Quantum bond vibrations in an acyclic C₁₁H₁₃⁺ skeleton

In a Su–Schrieffer–Heeger model without Coulomb terms, 10 π electrons in all, each of spin ½, move on 11 carbon atoms, bonded along 1–2–3–4–5–6–7–8, 4–11, 5–9–10. The one-electron matrix h has −t on each of the 10 bonds, and each t is the coordinate of its own untruncated oscillator, with the potential (t − 1)²/κ and the quantum ω. In units of an unstrained bond's hopping, κ = 0.5 and ω = 0.1. Enclose the ground energy E, counted from the free oscillators' zero-point energy.

Bounds are rounded outwards (lower ones down, upper ones up), and both terms of a bond's energy are rounded so as to lower it. The tables' gaps come from the printed numbers.

At t = 1, det(x + h) = x(x − 1)(x + 1)(x⁸ − 9x⁶ + 25x⁴ − 23x² + 3). The occupied Hückel levels are −2.163, −1.594, −1.275, −1.000, −0.394, which give −12.852. A Lewis structure that doubles 2–3, 4–11, 5–6, 7–8, 9–10, at t = 1.5, gives E ≤ −5·2.5 = −12.5.

At any geometry the electrons' energy is at least −tr|X| − μ, with X = h − μ, and tr|X| ≤ tr(A + XA⁻¹X)/2 for every matrix A > 0. That is quadratic in the t's, so H lies above a set of softened harmonic oscillators. For μ = 0 and a diagonal A, each atom adds −A/2. A bond gains −ct², with c the mean of 1/A on its two atoms, and its ground energy is −c/(1 − κc) + (ω/2)(√(1 − κc) − 1).
A = 1.9, as in McClelland's bound, gives E ≥ −11·0.95 − 10(0.7143 + 0.0071) = −17.664. Better, take A = 1.4 on the four atoms with one bond, 1.9 on the five atoms with two bonds and 2.3 on the two atoms with three bonds:
three bonds of type 1–2: c = 165/266, 1 − κc = 367/532, energy −0.8992 − 0.0085
one bond of type 1–3: c = 185/322, 1 − κc = 459/644, energy −0.8062 − 0.0078
two bonds of type 2–2: c = 10/19, 1 − κc = 14/19, energy −0.7143 − 0.0071
three bonds of type 2–3: c = 210/437, 1 − κc = 332/437, energy −0.6326 − 0.0065
one bond of type 3–3: c = 10/23, 1 − κc = 18/23, energy −0.5556 − 0.0058
So E ≥ −(4·1.4 + 5·1.9 + 2·2.3)/2 − 3·0.9077 − 1·0.814 − 2·0.7214 − 3·0.6391 − 1·0.5614 = −17.3086.

From above, relaxing the bonds to t = 1 + κp, with p the bond order, moves the levels to −2.76, −2.12, −1.73, −1.41, −0.65, at an elastic cost of 2.265. From the unrounded levels, that determinant gives E ≤ −15.087, and mixing in states with one phonon and one electron–hole pair gives E ≤ −15.112 (20 ms). The unrounded levels' HOMO–LUMO gap goes from 0.394 to 0.650. The tables give upper minus lower bound relative to the upper bound's gain over Hückel, here 2.260. The choice A = |X|, with μ at the Fermi level, makes the inequality exact at one geometry. At the relaxed one its diagonal is 1.22, 1.85, 1.51, 2.10, 1.96, 1.62, 1.83, 1.30, 1.80, 1.34, 1.14. The first two rows are worked above, and each later bound is a separate certificate with a full matrix A.
A | E ≥ | gap
a number | −17.664 | 113%
by number of bonds | −17.3086 | 97%
|X| with every t ≈ 1.32 | −15.658 | 24%
|X| at the relaxed geometry | −15.235 | 5.4%
optimized (20 ms) | −15.228 | 5.1%

At the relaxed geometry the comparison potential touches the true one and is convex, so for classical nuclei that geometry is the global minimum (to 10⁻⁶ in energy). The optimized A leaves frequencies of 0.54, 0.57, 0.61, 0.67, 0.72, 0.76, 0.84, 0.85, 0.86, 0.88 times ω. Against the determinant it loses 0.141, 3.7% of that in the potential's minimum and 96.3% in zero-point energy, while the phonon admixture gains 0.025. Uncertified:
bonds | Hückel p | relaxed t | mean t in the lower bound
1–2 | 0.78 | 1.40 | 1.40
2–3 | 0.59 | 1.29 | 1.28
3–4 | 0.53 | 1.26 | 1.26
4–5 | 0.38 | 1.17 | 1.18
4–11 | 0.72 | 1.38 | 1.37
5–6 | 0.72 | 1.39 | 1.38
5–9 | 0.44 | 1.19 | 1.20
6–7 | 0.50 | 1.22 | 1.22
7–8 | 0.86 | 1.45 | 1.44
9–10 | 0.89 | 1.46 | 1.45

one change | range of relaxed t | E ≥, relaxed A | E ≥, optimized A | E ≤ | gap
ω = 0.03 | as above | −15.132 | −15.132 | −15.095 | 1.6%
ω = 0.3 | as above | −15.527 | −15.484 | −15.154 | 14%
ω = 0.5 | as above | −15.819 | −15.719 | −15.190 | 23%
ω = 1 | as above | −16.550 | −16.255 | −15.260 | 41%
κ = 0.1 | 1.04 to 1.09 | −13.329 | −13.328 | −13.300 | 6.3%
κ = 0.2 | 1.07 to 1.18 | −13.805 | −13.803 | −13.750 | 5.9%
κ = 0.3 | 1.11 to 1.27 | −14.281 | −14.278 | −14.202 | 5.6%
κ = 1.2 | 1.35 to 2.14 | unstable | −18.587 | −18.350 | 4.3%
κ = 1.5 | 1.40 to 2.43 | unstable | −20.053 | −19.761 | 4.2%